Spin conditions in density-matrix bounds: the As⁺ ion, (4e, 4o)

H is the Coulomb Hamiltonian of 4 electrons in the 4 natural orbitals of a CASSCF/cc-pVTZ solution, averaged equally over ³B₁g and ¹B₁g, with 14 inner orbitals (5 ag, 1 b₁g, 1 b₂g, 1 b₃g, 2 b₁u, 2 b₂u, 2 b₃u) kept full. This finite model is defined by its integrals in double precision, and its lower bounds say nothing about the continuum.

Orbitals (D2h labels):
1 (ag): 4s
2 (b₂u), 3 (b₃u), 4 (b₁u): 4p

The determinant Φ with occupations |2110⟩ and unpaired spins up lies at −2233.8844 hartree. E is H's lowest triplet eigenvalue, in millihartree (mEh) from there, and −E will be called the correlation energy. How much does each way of imposing the spin tighten the lower bound, and can the bounds order the triplet and the singlet of this H?

Energy bounds are rounded outwards (lower ones down, upper ones up). The gaps and percentages that follow come from the printed numbers, and are rounded up where marked ≤.

⟨H⟩ is linear in the one- and two-electron density matrices (the moments), so its minimum under conditions that every state obeys is a lower bound, here certified in interval arithmetic. The minimizing moments are called the optimum. With annihilators a, occupations n = a†a and their total N, ⟨B†B⟩ ≥ 0 for any linear combination B of monomials aa (D), a†a† (Q) or a†a (G). For aaa (T1) or a†aa (T2), the three-electron terms cancel in ⟨B†B + BB†⟩ ≥ 0. T2′ is ⟨B†B + CC†⟩ ≥ 0, where C is of type a†aa and B adds single annihilators to it.

Full CI (2 ³B₁g functions) gives a state Ψ with the leading weights |2110⟩ 0.985, |0112⟩ 0.015 and occupations 1.970, 1.000, 1.000, 0.030. Ψ proves E ≤ −13.649 and is numerically exact, so a lower bound's gap to that is its own slack. The lowest singlet (¹B₁g, led by |2110⟩ 0.985, |0112⟩ 0.015) is at most 31.051 and the lowest quintet (⁵Au, led by |1111⟩ 1.00) is at most 201.2.

With only ⟨X(N − 4)⟩ = 0, for X = 1 or a†a, every spin is admitted. ⟨X(S_z − 1)⟩ = 0 admits every S ≥ 1. ⟨S²⟩ = 2 on spin-averaged moments admits mixtures, such as 2/3 singlet and 1/3 quintet (2/3×0 + 1/3×6 = 2). Those trial states give 2/3×31.051 + 1/3×201.2 ≈ 87.8, which is above E, so this mixture does no harm. One can also fix ⟨S²⟩ together with any S_z of the triplet. In the top component, S_z = 1, which is Ψ's and has 3 ↑ and 1 ↓ electrons, ⟨S₋S₊⟩ = 2 − 1×2 = 0, so ⟨XS₊⟩ = 0 as well.

Lower bounds on E, with gaps over the correlation energy:
imposed | moments | DQG | DQG+T1 | DQG+T1+T2′ | seconds | ⟨S²⟩ at DQG
no spin | 26 | −18.09 (33%) | −13.650 (≤ 0.0074%) | −13.650 (≤ 0.0074%) | 0.07/0.1/0.2 | 2.10
S², averaged | 26 | −16.03 (17%) | −13.650 (≤ 0.0074%) | −13.650 (≤ 0.0074%) | 0.07/0.09/0.1 | 2.00
S_z = 1 alone | 48 | −13.650 (≤ 0.0074%) | −13.650 (≤ 0.0074%) | −13.650 (≤ 0.0074%) | 0.1/0.1/0.3 | 2.00
S², S_z = 0 | 48 | −16.02 (17%) | −13.650 (≤ 0.0074%) | −13.650 (≤ 0.0074%) | 0.1/0.2/0.3 | 2.00
S², S_z = 1, S₊ | 48 | −13.650 (≤ 0.0074%) | −13.650 (≤ 0.0074%) | −13.650 (≤ 0.0074%) | 0.1/0.2/0.3 | 2.00

The top component closes 99.96% of the averaged DQG gap.

With averaged moments, the DQG optimum violates T1, for example on orbitals 1 [4s] and 3, 4 [4p]. For B = a₄↑a₃↓a₁↑ (braces are anticommutators), {B†, B} = n₁↑n₃↓n₄↑ + (1−n₁↑)(1−n₃↓)(1−n₄↑) = 1 − n₁↑ − n₃↓ − n₄↑ + n₁↑n₃↓ + n₁↑n₄↑ + n₃↓n₄↑ has the rounded mean 0.000 in the averaged Ψ, but −0.007 in that optimum.

The singlet is bounded with averaged moments and ⟨S²⟩ = 0. With the top component's bounds and the two trial energies, that encloses its height above the triplet.
conditions | singlet ≥ | at least | at most
DQG | 31.050 | 31.050 − (−13.649) = 44.699 | 31.051 − (−13.650) = 44.701
DQG+T1 | 31.050 | 31.050 − (−13.649) = 44.699 | 31.051 − (−13.650) = 44.701
DQG+T1+T2′ | 31.050 | 31.050 − (−13.649) = 44.699 | 31.051 − (−13.650) = 44.701
DQG proves that the triplet is the lower of the two in these orbitals, and the last rung pins the splitting to a width of 0.002, or 0.0045% of the trial energies' difference.